An electron in a nanocrystal of cubic symmetry with 26 facets

In nm, the crystal is cut out by x ≤ 4, x + y ≤ 6 and x + y + z ≤ 7, with their images under every permutation and sign change of x, y and z. Bound the lowest eigenvalue λ of the continuum −∇² with hard walls, and the confinement energy 38.1λ/m meV for an effective mass of m = 0.2 electron masses.

Bounds are rounded outwards (lower ones down, upper ones up). Gaps, percentages and energies in meV come from the printed bounds.

facet | copies | corners | area | distance from (0, 0, 0) | copies×area/distance
x = 4 | 6 | (4, −2, −1), (4, −1, −2), (4, 1, −2), (4, 2, −1), (4, 2, 1), (4, 1, 2), (4, −1, 2), (4, −2, 1) | 14 | 4 | 21
x + y = 6 | 12 | (4, 2, −1), (2, 4, −1), (2, 4, 1), (4, 2, 1) | 4√2 | 3√2 | 16
x + y + z = 7 | 8 | (4, 1, 2), (4, 2, 1), (2, 4, 1), (1, 4, 2), (1, 2, 4), (2, 1, 4) | 13√3/2 | 7√3/3 | 156/7

The volume is 112 + 96 + 364/3 = 988/3, and a ball of that volume has a lower level (Faber–Krahn), so λ ≥ 0.5377. A trial state that is constant on scaled copies of the surface gives λ ≤ π²Σ(area/distance)/(3×volume) ≈ π²×59.286/(3×329.33), at most 0.5923.

The section at height z or −z has the area S = 56 for 0 ≤ z ≤ 1, 62 − 4z − 2z² for 1 ≤ z ≤ 2 and 94 − 28z + 2z² for 2 ≤ z ≤ 4. By Faber–Krahn in the plane it costs at least V = (2.4048255…)²π/S, so the lowest level of −f″ + Vf is a lower bound. With each slab's least V, integrate −f″ + Vf = 0.51f downwards from f(4) = 0:

down to z | largest S | V ≥ | −f′/f
3.75 | 17.13 | 1.06 | 4.05
3.5 | 20.50 | 0.886 | 2.07
3.25 | 24.125 | 0.753 | 1.40
3 | 28.00 | 0.648 | 1.07
2.75 | 32.13 | 0.565 | 0.853
2.5 | 36.50 | 0.497 | 0.700
2.25 | 41.13 | 0.441 | 0.581
2 | 46.00 | 0.394 | 0.482
1.75 | 48.88 | 0.371 | 0.399
1.5 | 51.50 | 0.352 | 0.326
1.25 | 53.88 | 0.337 | 0.262
1 | 56.00 | 0.324 | 0.202
0.75 | 56.00 | 0.324 | 0.148
0.5 | 56.00 | 0.324 | 0.097
0.25 | 56.00 | 0.324 | 0.049
0 | 56.00 | 0.324 | 0.0027

With no node and f still growing at the middle, λ ≥ 0.51. Among states even under x → −x, y → −y and z → −z, Liu's Crouzeix–Raviart bound (12112 faces) puts the first two levels above 0.522 and 1.59. Given the second, Lehmann–Goerisch turns each Ritz upper bound into a lower one, here with polynomials on 132 tetrahedra:

degree | functions | lower | upper | gap/upper | time
2 | 175 | 0.544 | 0.555 | 2.0% | 40 ms
3 | 588 | 0.54737 | 0.54798 | 0.11% | 0.1 s
4 | 1394 | 0.54755 | 0.54771 | 0.029% | 0.3 s
6 | 4713 | 0.547608 | 0.547631 | 0.0042% | 1.7 s

With 0.547608 ≤ λ ≤ 0.547631, the energy is 104.319 to 104.324 meV, of which Faber–Krahn proves 98% and the slices 93%. The lowest level that is odd under x → −x lies in [1.11877, 1.11921], by the same method, so it is 108.80 to 108.90 meV higher.